A Delsarte–Yudin test of an eigenspace embedding of the Grassmann graph of 2-dimensional subspaces of GF(2)⁴ as a ground state of 1/r⁴ on S¹³

N = 35 classical particles lie on the unit sphere in ℝ¹⁴, and r is the chord between two. The energy E sums 1/r⁴ over all 595 pairs, and E₀ is its minimum. The candidate is the vertices of the Grassmann graph of 2-dimensional subspaces of GF(2)⁴, which is distance-regular with intersection array {18, 8; 1, 9}, projected on the eigenspace 3 of its adjacency matrix and normalized.

Bounds are rounded outwards (lower ones down, upper ones up). Unlike other decimals, differences from a bound (also as percentages) use its printed value.

A vertex has 18, 16 others at graph distances 1, 2. The eigenvalue equation for the inner products t_i at distance i reads 18t₁ = 3, 1 + 9t₁ + 8t₂ = 3t₁, so they are 1/6, −1/4. Their squares sum to 5/2 over all vertices, which confirms the dimension 35/(5/2) = 14.

With t = x·y = 1 − r²/2, a pair has f(t) = 1/(2 − 2t)². The zonal polynomials of S¹³ are P₁ = t, P₂ = (14t² − 1)/13, P₃ = (16t³ − 3t)/13, P₄ = (96t⁴ − 32t² + 1)/65, … Decimals are calculated from unrounded values, and then rounded.
t | partners n | f | P₂ | P₃ | P₄
−1/4 | 16 | 4/25 | −1/104 | 1/26 | −1/104
1/6 | 18 | 9/25 | −11/234 | −23/702 | 1/351
So E/N = ½ Σ n f = 113/25. The candidate's structure factors S_k = 1 + Σ n P_k are S₁ = 0, S₂ = 0, S₃ = 40/39, S₄ = 35/39, so it's a 2-design. Any configuration's S_k are sums of squares, and for h = Σ c_k P_k,
2E/N = 35c₀ − h(1) + Σ n (f − h) + Σ_(k≥1) c_k S_k.
A bound needs h ≤ f and c₁, c₂, … ≥ 0.

Interpolating f at its own −1/4, −1/4, 1/6, 1/6 gives Newton coefficients 4/25, 32/125, 336/625, 576/625, and h = 1349/4375 + (424/625) P₁ + (3432/4375) P₂ + (468/625) P₃. It proves E₀/N ≥ 4.136, and misses the candidate by (c₃S₃)/2 ≈ 0.384.

In an ideal 3-design, the 34 partners would have Σt = −1, Σt² = 3/2, Σt³ = −1. Gauss quadrature puts them at the roots of 40t² + 26t − 1, that is at −0.6864, 0.0364, with weights 3.1, 30.9. Let h touch f nearby. The divided differences of f at −2/3, −2/3, 0, 0 are
order 0: 9/100, 9/100, 1/4, 1/4
order 1: 27/250, 6/25, 1/2
order 2: 99/500, 39/100
order 3: 36/125
Newton's products expand as
t + 2/3 = 2/3 + P₁
(t + 2/3)² = 65/126 + (4/3) P₁ + (13/14) P₂
(t + 2/3)²t = 2/21 + (91/144) P₁ + (26/21) P₂ + (13/16) P₃
So h = 2041/7000 + (277/500) P₁ + (3783/7000) P₂ + (117/500) P₃. The slack f − h = (9/500)(t + 2/3)²t²(21 − 16t)/(1 − t)² is nonnegative on [−1, 1). Hence E₀/N ≥ (35c₀ − h(1))/2 = (35 × 2041/7000 − 81/50)/2, and
4.292 ≤ E₀/N ≤ 4.520.

These bounds differ by 0.228, which is 20% of the 1.15 saved over random positions. Of the slack, 11.0% comes from t = −1/4, 36.3% from t = 1/6 and 52.7% from S₃. The candidate is not a ground state: numerical descent reaches a verified E/N ≤ 4.342, which is below the candidate's E/N by 0.178, or 78% of the gap. So 4.292 ≤ E₀/N ≤ 4.342.

Lower degrees give 4.01 (degree 1, contacts at −0.029) and 4.23 (degree 2, contacts at −1, 0.015).